The dipole moment μ_z of triplet HSeN from energy bounds alone

HSeN lies in the yz plane, with z pointing from Se to N and H on the +y side. It has Se–H = 1.49 Å, Se–N = 1.82 Å and ∠HSeN = 95°. Ĥ is the Coulomb Hamiltonian of 10 electrons (32 more are frozen) in 8 orbitals: 13a′² 14a′² 15a′² 5a″² 16a′¹ 6a″¹ of Hartree–Fock (ROHF) in cc-pVDZ, and the 2 virtual combinations closest to the STO-3G space. Its rounded integrals define a finite-basis problem, not the continuum one. Energies are in mEh, with totals counted from E(ROHF) = −2454.760 Eh. The spin-averaged Fock levels are 13a′ −838 (53% on Se), 14a′ −543 (49% on Se), 15a′ −470 (54% on Se), 5a″ −407 (93% on Se), 16a′ −190 (97% on N), 6a″ −162 (93% on N), 17a′ 269 (57% on Se) and 18a′ 349 (47% on Se). Percentages are uncertified weights of orbitals on atoms and, below, of vectors in excitations i → a of the ROHF determinant (only the largest are listed).

ψ is the lowest of 768 ³A″ states (in Cs), and A is the dipole moment μ_z, Σqz over all charges q, about the centre of nuclear charge (in D). Operators are projected on these states. Enclose ⟨A⟩ in ψ from the concavity of the lowest energy of Ĥ + λA, using a sharp floor under the second level and these trial states, found anew at each λ in fixed orbitals: Ritz vectors in the Hartree–Fock determinant's Krylov spaces. Bounds are rounded outwards. Widths are taken from the printed bounds; other table entries, intermediate steps and diagnostics use unrounded values.

As exceptions, the worked example's bounds on ⟨A⟩, its δ, each λ* and ratios quoted in the text come from the printed numbers. The Ritz bound U is rounded up, and Temple's L down.

Shell by shell, ROHF gives 17.332 (frozen electrons) − 2×0.945 (13a′) − 2×0.387 (14a′) − 2×2.107 (15a′) + 2×0.750 (5a″) − 6.860 (16a′) − 6.393 (6a″) ≈ −1.30. A's spectrum lies between A₋ = −30.4 and A₊ = 25.5. With ψ as a trial state, the lowest ³A″ level of Ĥ + λ(A + 1.3) obeys E₀(λ) ≤ E₀(0) + λ(⟨A⟩ + 1.3). So ⟨A⟩ is enclosed by a Ritz bound U ≥ E₀(0) and Temple's L = E − σ²/(β − E) ≤ E₀(±λ), where E and σ are a trial state's mean energy and spread. β is the second level (at λ = 0, 76% 15a′ → 16a′) rounded down, and is proved by an untimed Cholesky factorization after lifting the lowest state. λ is in mEh per D.

Krylov 6 (6 functions) has U = −45.52. At λ = 5, L = −48.304 − 18.650²/(92 + 48.304) ≈ −50.79, so ⟨A⟩ ≥ −1.3 + (−50.79 + 45.52)/5 ≈ −2.4. At λ = −5, L = −45.744 − 14.139²/(100 + 45.744) ≈ −47.12, so ⟨A⟩ ≤ −1.3 + (−45.52 + 47.12)/5 ≈ −0.9.
λ | E | σ | β | L | ⟨A⟩
−20 | −63.68 | 14.2 | 90 | −65.01 | ≤ −0.3
−10 | −48.89 | 12.8 | 100 | −50.00 | ≤ −0.8
−5 | −45.74 | 14.1 | 100 | −47.12 | ≤ −0.9
−2 | −45.26 | 15.4 | 99 | −46.90 | ≤ −0.6
−1 | −45.33 | 15.8 | 98 | −47.08 | ≤ 0.3
0 | −45.53 | 16.3 | 98 | −47.37 | –
1 | −45.84 | 16.7 | 97 | −47.80 | ≥ −3.6
2 | −46.28 | 17.2 | 96 | −48.36 | ≥ −2.8
5 | −48.30 | 18.6 | 92 | −50.79 | ≥ −2.4
10 | −54.14 | 21.5 | 83 | −57.52 | ≥ −2.5
20 | −75.17 | 33.6 | 56 | −83.79 | ≥ −3.3

Summed over excited states, the uncertified curvature −E₀″(0) is χ = 2×1.29²/206 (78% 5a″ → 6a″) + 2×1.88²/567 (24% 15a′ 5a″ → 6a″ 17a′) + 2×2.76²/572 (18% 14a′ → 18a′) + 2×1.79²/589 (13% 5a″² → 16a′ 17a′) + … ≈ 0.121. If the uncertainty δ = U − L(0) = 1.85 and χ stayed constant, ±λ would give a width of 2δ/λ + χλ, which is least, 1.3, at λ* = √(3.70/0.121) ≈ 5.5. Of the actual 1.5, rounding aside, about 47% comes from the errors of L, 44% from curvature and the rest from the error of U. Upper bounds E cannot replace L: doing so at λ = ±0.1 would claim [−1.5600, −1.5481], and miss the true −1.5699.

For each trial space, trying round λ in a range set by λ*, the excitation gap and A's spread, and with the width in units of 0.270, the distance from ROHF's −1.300 to the uncertified true −1.570:
trial | dimension | ms each | δ | λ* | best λ tried | lower | upper | width
ROHF | 1 | <0.1 | 480 | 89 | ±20 | A₋ | A₊ | 210
Krylov 2 | 2 | 0.6 | 47 | 28 | ±20 | −8 | 5 | 48
Krylov 4 | 4 | 1 | 6.9 | 11 | ±10 | −3.4 | −0.2 | 12
Krylov 6 | 6 | 2 | 1.9 | 5.5 | ±5 | −2.4 | −0.9 | 5.6
Krylov 8 | 8 | 2 | 0.36 | 2.4 | ±2 | −1.89 | −1.28 | 2.3
Krylov 12 | 12 | 3 | 0.0078 | 0.36 | ±0.5 | −1.617 | −1.524 | 0.34
Krylov 16 | 16 | 4 | 0.00016 | 0.051 | ±0.05 | −1.577 | −1.563 | 0.052

From Krylov 6 to Krylov 16, δ shrinks 12000-fold and the width 110-fold. The ROHF value, −1.2998, is first excluded by Krylov 12, and Krylov 16 proves that correlation in this space lowers ⟨A⟩ by 0.263 to 0.278 D. ⟨A⟩ is negative, as Krylov 4 is the first to prove. Of the uncertified shift, −0.270, changes of occupation (chiefly 14a′ −0.033, 15a′ −0.038, 5a″ −0.020, 17a′ +0.045 and 18a′ +0.034) supply −0.065. The other −0.205 is off-diagonal, A_pq times the density matrix, with its largest terms from 5a″–6a″ (2×2.50×(−0.0817) ≈ −0.41), 15a′–17a′ (2×2.92×0.0354 ≈ 0.21) and 14a′–16a′ (2×1.22×(−0.0280) ≈ −0.068).

Varying Se–N, with new orbitals but λ kept near its best value above, Krylov 16 gives:
Se–N | ROHF value | β − U | δ | λ | lower | upper
1.60 Å | −1.65 | 125 | 9.6×10⁻⁵ | ±0.05 | −1.9858 | −1.9767
1.82 Å | −1.3 | 144 | 0.00016 | ±0.05 | −1.577 | −1.563
2.10 Å | −0.93 | 153 | 0.00088 | ±0.1 | −1.030 | −0.997
2.50 Å | −0.45 | 133 | 0.0028 | ±0.2 | −0.565 | −0.508
2.90 Å | −0.03 | 115 | 0.016 | ±0.2 | −0.47 | −0.29

So ⟨A⟩ rises at each step from 1.60 Å to 2.90 Å.